A sum of squares for two coupled anharmonic coordinates

(a) A particle in two dimensions has H = −∇² + V with V = 4x⁴ − x²y/2 + 9y² (ħ²/2m = 1). E₀ is its lowest energy. Enclose E₀ between a sum of squares and a Gaussian.
(b) As in (a), with V = 4x⁴ − x²y + 9y².

Bounds are rounded outwards (lower ones down, upper ones up). Gaps and percentages come from the rounded numbers as printed.

(a) For any real vector field W, H = ΣAᵢ†Aᵢ + U with Aᵢ = ∂ᵢ + Wᵢ and U = V + div W − |W|². So E₀ ≥ min U.

W = (2x, 2y) has div W = 4 and |W|² = 4x² + 4y², so
  U = 4x⁴ − x²y/2 − 4x² + 5y² + 4
    = 4(x² − y/16 − 1/2)² + (319/64)(y − 8/319)² + 956/319
and E₀ ≥ 956/319 > 2.99.

W = (8x/5, 29y/10) has div W = 9/2 and |W|² = 64x²/25 + 841y²/100, so
  U = 4x⁴ − x²y/2 − 64x²/25 + 59y²/100 + 9/2
    = 4(x² − y/16 − 13/40)² + x²/25 + (919/1600)(y − 130/919)² + 186833/45950
and E₀ ≥ 186833/45950 > 4.06.

W = (31x/20, 59y/20 − 9/400) has div W = 9/2 and |W|² = 961x²/400 + 3481y²/400 − 531y/4000 + 81/160000, so
  U = 4x⁴ − x²y/2 − 961x²/400 + 119y²/400 + 531y/4000 + 719919/160000
    = 4(x² − y/16 − 493/1600)² + x²/16 + (451/1600)(y − 31/820)² + 422231/102500
and E₀ ≥ 422231/102500 > 4.11.

Upper bound. Let ψ² be Gaussian with variances (α, β) and mean (0, y₀), so that its kinetic energy is 1/(4α) + 1/(4β). Here ⟨V⟩ = 12α² − y₀α/2 + 9y₀² + 9β. With α = 1/4, β = 1/6 and y₀ = 0, E₀ ≤ (1 + 3/2) + (3/4 + 3/2) = 19/4 = 4.75.

So 4.11 ≤ E₀ ≤ 4.75, a gap of 14% of the zero-point energy. Numerically (uncertified) E₀ ≈ 4.683. On the same scale the lower bounds 2.99, 4.06 and 4.11 miss it by 36%, 13% and 12%, and the upper by 1.4%.

(b) W = (2x, 2y) has div W = 4 and |W|² = 4x² + 4y², so
  U = 4x⁴ − x²y − 4x² + 5y² + 4
    = 4(x² − y/8 − 1/2)² + (79/16)(y − 4/79)² + 236/79
and E₀ ≥ 236/79 > 2.98.

W = (3x/2, 17y/6) has div W = 13/3 and |W|² = 9x²/4 + 289y²/36, so
  U = 4x⁴ − x²y − 9x²/4 + 35y²/36 + 13/3
    = 4(x² − y/8 − 7/24)² + x²/12 + (131/144)(y − 21/131)² + 18721/4716
and E₀ ≥ 18721/4716 > 3.96.

W = (3x/2, 3y − x²/6) has div W = 9/2 and |W|² = x⁴/36 − x²y + 9x²/4 + 9y², so
  U = 143x⁴/36 − 9x²/4 + 9/2
    = (143/36)(x² − 81/286)² + 9567/2288
and E₀ ≥ 9567/2288 > 4.18.

Upper bound. Here ⟨V⟩ = 12α² − y₀α + 9y₀² + 9β. With α = 1/4, β = 1/6 and y₀ = 0, E₀ ≤ (1 + 3/2) + (3/4 + 3/2) = 19/4 = 4.75.

So 4.18 ≤ E₀ ≤ 4.75, a gap of 12% of the zero-point energy. Numerically (uncertified) E₀ ≈ 4.681. On the same scale the lower bounds 2.98, 3.96 and 4.18 miss it by 36%, 15% and 11%, and the upper by 1.5%.